Choosing moments to bound the energy of a seven-site cluster with 12 bonds in the Hubbard model

The seven sites have one orbital each, and the 12 bonds are 1–2–…–7, 1–4, 1–6, 2–6, 3–5, 3–7 and 4–7. The Hamiltonian is H = −Σ tᵢⱼhᵢⱼ + U Σ nᵢ↑nᵢ↓, where hᵢⱼ = Σσ (c†ᵢσ cⱼσ + h.c.) hops along a bond. The hopping tᵢⱼ is 1.5 on 5–6 and 6–7, and 1 on the other bonds, with U = 3.

E₀ is the lowest energy of this finite lattice model with seven electrons. Which of 11 families of constraints raise a lower bound on it most cheaply?

Bounds are rounded outwards (lower ones down, upper ones up), and in the table of candidates, shares between 1.5% and 2% are rounded down. Unless stated otherwise, gaps and percentages come from the printed numbers.

The one-electron levels are −3.798, −0.931, −0.366, 0 (twice), 2 and 3.095, so seven free electrons leave an open shell, with one in the two orbitals at 0, at a total of −10.19. With the interaction, the best determinant found gives E₀ ≤ −5.780, and a Lanczos vector of spin 1/2 over 1225 determinants gives E₀ ≤ −6.334. Their difference, 0.554, serves as the correlation energy.

A ground state chosen with total Sᶻ = ½ makes the matrix ⟨A†B⟩ positive semidefinite for A, B in any list of operators, and has ⟨A†(Σnᵢ − 7)⟩ = ⟨A†(Sᶻ − ½)⟩ = 0, so the least ⟨H⟩ under these conditions is a lower bound. The first list has 1, cᵢσ, nᵢ, nᵢ↑nᵢ↓, cᵢ↑cᵢ↓, the spins Sᵢ and their adjoints. Averaging over the four permutations of the sites that preserve H leaves 133 unknown moments, and the bound is −9.964. No state has the optimal moments found. They make site 1 empty, single and double with probabilities p₀ = 0.000, p₁ = 1.000 and p₂ = 0.000, for which Cauchy–Schwarz limits √(⟨h₁₂⟩² + ⟨h₁₄⟩² + ⟨h₁₆⟩²) to √(8p₁)(√p₀ + √p₂) = 0.00, yet they have √(1.635² + 0.374² + 0.604²) = 1.78.

At site 1 the equations of motion are
  [c₁↑, H] = −c₂↑ − c₄↑ − c₆↑ + 3n₁↓c₁↑,
  [n₁↓c₁↑, H] = 3n₁↓c₁↑ − (n₁↓c₂↑ − S⁻₁c₂↓ + c†₂↓c₁↑c₁↓) − (n₁↓c₄↑ − S⁻₁c₄↓ + c†₄↓c₁↑c₁↓) − (n₁↓c₆↑ − S⁻₁c₆↓ + c†₆↓c₁↑c₁↓).
They suggest some of these 11 candidates, each taken together with adjoints, spin-rotated images and i ↔ j:
- Hubbard operators: nᵢ↓cᵢ↑ on the 7 sites
- bond hops: c†ᵢσ cⱼσ′ on the 12 bonds
- bond pairs: cᵢσ cⱼσ′ on the 12 bonds
- spin-dressed electrons: Sᶻᵢcⱼ↑ + S⁻ᵢcⱼ↓ on the 12 bonds
- pair-dressed holes: c†ⱼ↓cᵢ↑cᵢ↓ on the 12 bonds
- electron triples: cᵢ↑cᵢ↓cⱼ↑ on the 12 bonds
- spin twists: Sᵢ×Sⱼ on the 12 bonds
- distant spin dressings: Sᶻᵢcₖ↑ + S⁻ᵢcₖ↓ on the 9 pairs i, k two bonds apart
- distant hops: c†ᵢσ cₖσ′ on the 9 pairs i, k two bonds apart
- two-site density matrices: ρ ⪰ 0 on the 12 bonds
- three-site density matrices: ρ ⪰ 0 on the 24 connected triples

Each round tries every candidate left. The table gives the share of the remaining gap that it closes, and in brackets the moments that it adds. Of those that close at least 2% and a third of the round's largest share, the best per added moment is kept. A row ends when its family is kept. Nothing tried in round 6 reaches 2%, so we stop there. Figures for sets whose bounds aren't printed use unrounded values.

candidate | round 1 | round 2 | round 3 | round 4 | round 5 | round 6
Hubbard operators | 71% (54)
bond hops | 53% (376) | 0% (356) | 7% (274) | 1% (228) | 4% (184) | 1% (130)
bond pairs | 41% (194) | 0% (174) | <0.1% (142) | 0% (142) | 4% (84) | 1% (72)
spin-dressed electrons | 0% (294) | 61% (336)
pair-dressed holes | 30% (240) | 4% (300) | 8% (489) | 9% (571)
electron triples | 0% (258) | 0% (234) | 0.1% (210) | 0.1% (210) | 6% (68) | 1% (68)
spin twists | 0% (74) | 0% (74) | 1.5% (62) | 0% (46) | <0.1% (46) | 0% (22)
distant spin dressings | 0% (177) | 38% (210) | 50% (378)
distant hops | 9% (245) | 0% (231) | 7% (181) | 0.3% (144) | 1% (128) | 0.4% (120)
two-site density matrices | 33% (32) | 3% (0) | 1% (0) | 0.1% (0) | 1% (0) | 0% (0)
three-site density matrices | 57% (1428) | 39% (1374) | 20% (1150) | 12% (1052) | 20% (846)

round | added | moments | largest block | seconds for the kept set | E₀ ≥ | gap/correlation energy
1 | Hubbard operators | 187 | 11 | 0.08 | −7.372 | 187%
2 | spin-dressed electrons | 523 | 18 | 0.3 | −6.741 | 73%
3 | distant spin dressings | 901 | 25 | 1.2 | −6.538 | 37%
4 | pair-dressed holes | 1472 | 35 | 2.8 | −6.519 | 33%
5 | three-site density matrices | 2318 | 35 | 9.4 | −6.482 | 27%

The spin-dressed electrons work together with the Hubbard operators: they raise the bound by under 0.001 in round 1, but by 0.631 in round 2. Once the Hubbard operators are in, the gain from three-site density matrices falls from 2.077 to 0.405. Leaving one family out of the final set multiplies its gap by 6.1 (Hubbard operators), 2.8 (spin-dressed electrons), 1.92 (distant spin dressings), 1.22 (pair-dressed holes) and 1.25 (three-site density matrices).

Here are some uncertified moments of the optima found, beside the symmetry-averaged trial state's. Spin correlations are left out where the energy needn't fix them yet.

moment | round 1 | round 2 | round 5 | trial state
⟨n₁⟩ | 1.000 | 0.990 | 0.975 | 0.950
⟨n₃⟩ | 0.992 | 0.970 | 0.949 | 0.920
⟨n₅⟩ | 0.992 | 1.003 | 1.028 | 1.052
⟨n₆⟩ | 1.031 | 1.075 | 1.097 | 1.158
⟨n₁↑n₁↓⟩ | 0.098 | 0.117 | 0.106 | 0.091
⟨n₃↑n₃↓⟩ | 0.093 | 0.103 | 0.100 | 0.090
⟨n₅↑n₅↓⟩ | 0.075 | 0.103 | 0.131 | 0.154
⟨n₆↑n₆↓⟩ | 0.149 | 0.196 | 0.225 | 0.282
⟨h₁₂⟩ | 1.065 | 1.199 | 1.249 | 1.425
⟨h₁₄⟩ | 0.582 | 0.477 | 0.395 | 0.261
⟨h₁₆⟩ | 0.664 | 0.633 | 0.558 | 0.445
⟨h₃₄⟩ | 0.921 | 1.021 | 1.133 | 1.394
⟨h₃₅⟩ | 0.585 | 0.515 | 0.495 | 0.408
⟨S₁·S₂⟩ | – | −0.386 | −0.433 | −0.516
⟨S₁·S₄⟩ | – | −0.016 | −0.003 | −0.014
⟨S₁·S₆⟩ | – | −0.092 | −0.051 | −0.017
⟨S₃·S₄⟩ | – | −0.336 | −0.372 | −0.473

The mean occupations per one-electron orbital, each rounded on its own, are:

level | round 1 | round 2 | round 5 | trial state
−3.798 | 1.983 | 1.966 | 1.957 | 1.942
−0.931 | 1.733 | 1.771 | 1.745 | 1.757
−0.366 | 1.301 | 1.452 | 1.505 | 1.768
0.000 | 0.946 | 0.826 | 0.807 | 0.670
2.000 | 0.064 | 0.100 | 0.110 | 0.121
3.095 | 0.026 | 0.059 | 0.070 | 0.073

With the multipliers checked in interval arithmetic, the families kept give −6.482 ≤ E₀ ≤ −6.334. For other values of U, here is the bracket with the first list and Hubbard operators, and the share of it that one more family closes.

U | −8 | −2 | 1 | 2 | 4 | 8 | 16
E₀ ≤ | −29.315 | −14.195 | −8.659 | −7.386 | −5.475 | −3.474 | −1.968
E₀ ≥ | −31.318 | −14.904 | −8.981 | −8.106 | −6.737 | −4.882 | −2.980
bond hops | 1% | 10% | 6% | 0.2% | 0% | 0% | 0%
bond pairs | 0% | 0% | 0% | 0% | 0% | 0% | 0%
spin-dressed electrons | 8% | 19% | 64% | 62% | 61% | 66% | 72%
pair-dressed holes | 17% | 26% | 11% | 5% | 3% | 3% | 2%
electron triples | 0% | 0% | 0% | 0% | 0% | 0% | 0%
spin twists | 0% | 0% | 0% | 0% | 0% | 0% | 0%
distant spin dressings | 12% | 23% | 48% | 41% | 36% | 31% | 20%
distant hops | 0.2% | 2% | 0% | 0% | 0% | 0% | 0%
two-site density matrices | 9% | 8% | 3% | 3% | 2% | 0.2% | 1%
three-site density matrices | 43% | 52% | 49% | 42% | 38% | 41% | 44%